Stretching zero-point energy of HCS⁺

Consider the 2 bonds of HCS⁺, leaving out all other motion: 1 is C–S (1.471 Å, a = 1.85 Å⁻¹); 2 is C–H (1.082 Å, a = 1.9 Å⁻¹). With Δrᵢ a bond's extension and aᵢ its Morse parameter, let xᵢ = aᵢΔrᵢ ∈ ℝ, pᵢ = −i∂/∂xᵢ and yᵢ = 1 − exp(−xᵢ). Wilson's kinetic matrix and B3LYP/def2-TZVPP force constants, rounded and without couplings under 0.4%, give symmetric matrices g and f. In cm⁻¹, H = p·gp + y·fy, with

p·gp = 6.61p₁² + 65.5p₂² − 9.9p₁p₂,
y·fy = 87800y₁² + 40100y₂² − 3100y₁y₂.

Bound its lowest eigenvalue E. All claims are about this model, not about experiment.

Bounds, including any figure marked "at least" or "at most", are rounded outwards (lower ones down, upper ones up); within lower bounds, ε and d·η/2 are rounded up, and the bonds' energies down, while the full N is shrunk slightly. The percentages below come from the printed numbers.

Uncoupled, each bond would be a Morse oscillator with energy √(gᵢᵢfᵢᵢ) − gᵢᵢ/4, in all 760.160 + 1604.288 = 2364.448. Since |2gᵢⱼpᵢpⱼ| ≤ ε(gᵢᵢpᵢ² + gⱼⱼpⱼ²) for ε = |gᵢⱼ|/√(gᵢᵢgⱼⱼ), and likewise for f, paying for the cross terms leaves the shares (0.762, 0.762) of the gᵢᵢ and (0.973, 0.973) of the fᵢᵢ. So E ≥ 654.7 + 1383.01 = 2037.71, and with one quantum in bond 1 the next level is at least 3339.57.

Completing a square with any vector field F(x) gives p·gp ≥ div F − F·g⁻¹F. Take F = N(y − η) for a matrix N with diagonal d, so that div F = Σdᵢ(1 − yᵢ), and put η = f⁻¹d/2. What remains is a quadratic form, and

E ≥ tr N − d·η/2 whenever f − Nᵀg⁻¹N ⪰ 0.

For N = diag(610.6, 1462.8) that matrix has the pivots 28000, 5.36, and E ≥ 2073.4 − 14.61. The choice N = √(gf) makes the matrix vanish. Its trace is half the sum of the harmonic frequencies 1462.5, 3278.7, which before their rounding is at least 2370.617. It has d = (753.74, 1616.88) and η = (0.00465, 0.0203), whose unrounded values give d·η/2 ≤ 18.198. A rounded version that passes the test exactly is N = [753.73, −88.05; −226.16, 1616.88], which gives 2352.413.

From above, take the product of exp(−bᵢ(1 − mᵢ)xᵢ + bᵢyᵢ), with b = (115.3, 24.74) and means ⟨y⟩ = m = (0.0047, 0.0204). Its energy is 1172.98 (kinetic) + 1172.85 (variances) + 18.33 (m·fm). Ritz's method multiplies it by polynomials in y. Each distance below is to the best opposite bound, 2352.46212 or 2352.46270, relative to the anharmonic correction 18.198.

method | bound | distance | time
N diagonal | ≥ 2058.79 | 1610% | 20 ms
N full (4 entries) | ≥ 2352.419 | 0.24% | 2 ms
degree 0 (1 function) | ≤ 2364.2 | 65% | 10 ms
degree 2 (6 functions) | ≤ 2352.67 | 1.1% | 20 ms
degree 4 (15 functions) | ≤ 2352.4662 | 0.022% | 9 ms
degree 6 (28 functions) | ≤ 2352.46270 | 0.0032% | 10 ms

Temple's inequality, with the variance 0.5677 at degree 6 and the next level's bound 3339.57, gives E ≥ 2352.46212. That beats the full N. So 2352.46212 ≤ E ≤ 2352.46270 for HCS⁺, and the uncoupled value is too high by at least 11.

Relative to the diagonal, bonds 1 and 2 are coupled by −0.238 in g and −0.026 in f, and their y's have correlation −0.100 in the Ritz state. Ignoring it costs at most 300 from below (N diagonal) and at most 12 from above (a product).

For other masses, recalculate the full N, and the Ritz value at degree 6 with b and m adapted to the new g. A deuteron on bond 2 makes g₂₂ = 35.33 and 1920.190 ≤ E ≤ 1920.259.

Gaps and ratios use the printed bounds unless stated. Intermediate decimals and uncertified values are each rounded from full precision. The final lower bound is from Temple's inequality. The rounded N that is printed proves less.